Anticommutation bounds for the Γ model on a 12-site fragment of the honeycomb lattice

With Pauli matrices X, Y, Z on 12 sites, H is the sum of
−YᵢZⱼ − ZᵢYⱼ on i–j = 1–2, 4–6, 5–7, 8–10, 9–11
−XᵢZⱼ − ZᵢXⱼ on i–j = 2–3, 6–8, 7–9, 10–11
−XᵢYⱼ − YᵢXⱼ on i–j = 2–4, 3–5, 6–7, 10–12
Bound its lowest eigenvalue E₀.

Bounds, including those on the stars' eigenvalues, are rounded outwards (lower ones down, upper ones up). Percentages come from the printed bounds.

The 26 terms alone give E₀ ≥ −26×1 = −26. If strings P anticommute in pairs, (Σ cP)² = Σ c². Split H into such groups, and add up their minima:
  −Y₁Z₂ − X₂Z₃ − Y₂X₄ ≥ −√3
  −Z₁Y₂ − Z₂X₃ − X₂Y₄ ≥ −√3
  −Y₄Z₆ − X₆Z₈ − Y₆X₇ ≥ −√3
  −Z₄Y₆ − Z₆X₈ − X₆Y₇ ≥ −√3
  −Y₅Z₇ − Y₃X₅ ≥ −√2
  −Z₅Y₇ − X₃Y₅ ≥ −√2
  −Y₈Z₁₀ − X₁₀Z₁₁ − Y₁₀X₁₂ ≥ −√3
  −Z₈Y₁₀ − Z₁₀X₁₁ − X₁₀Y₁₂ ≥ −√3
  −Y₉Z₁₁ − X₇Z₉ ≥ −√2
  −Z₉Y₁₁ − Z₇X₉ ≥ −√2
So E₀ ≥ −6×√3 − 4×√2 ≥ −16.050.

Or split H into stars, each with half of each of one site's bonds. Their lowest eigenvalues are at least −1 for {1,12}, −1.708 for {2,6,7,10} and −1.367 for {3,4,5,8,9,11}, so E₀ ≥ −17.034.

From above, take a stabilizer state with Z₁Y₂ = X₆Z₈ = Z₆X₈ = X₇Z₉ = Z₇X₉ = X₁₀Z₁₁ = Y₂X₄ = X₃Y₅ = Y₃X₅ = X₁₀Y₁₂ = +1. The other 16 terms average 0, as each anticommutes with one of these (Y₁Z₂ with Y₂X₄, Y₄Z₆ with X₆Z₈, Z₄Y₆ with X₆Z₈, Y₅Z₇ with X₇Z₉, Z₅Y₇ with X₇Z₉, Y₈Z₁₀ with X₆Z₈, Z₈Y₁₀ with Z₆X₈, Y₉Z₁₁ with X₇Z₉, …). So E₀ ≤ −10×1 = −10.

A Lanczos vector on 4096 states certifies E₀ ≤ −14.34429. Relative to that upper bound, the groups are 12% off, the stars 19% and the stabilizer state 30%. A moment bound minimizes ⟨H⟩ requiring only ⟨O†O⟩ ≥ 0, for O in the span of 1 and:
  the 36 single Paulis (594 moments after symmetry): no gain over −26
  the 26 terms, knowing only which anticommute (Lovász): E₀ ≥ −15.990, 11% off
  the terms, with their true products (297 moments): E₀ ≥ −15.990, 11% off

Uncertified means of each type of term:
term | Lovász | last relaxation | a ground state
YZ | 0.634 | 0.634 | 0.604
ZY | 0.634 | 0.634 | 0.586
XZ | 0.595 | 0.595 | 0.479
ZX | 0.595 | 0.595 | 0.461
XY | 0.611 | 0.611 | 0.603
YX | 0.611 | 0.611 | 0.555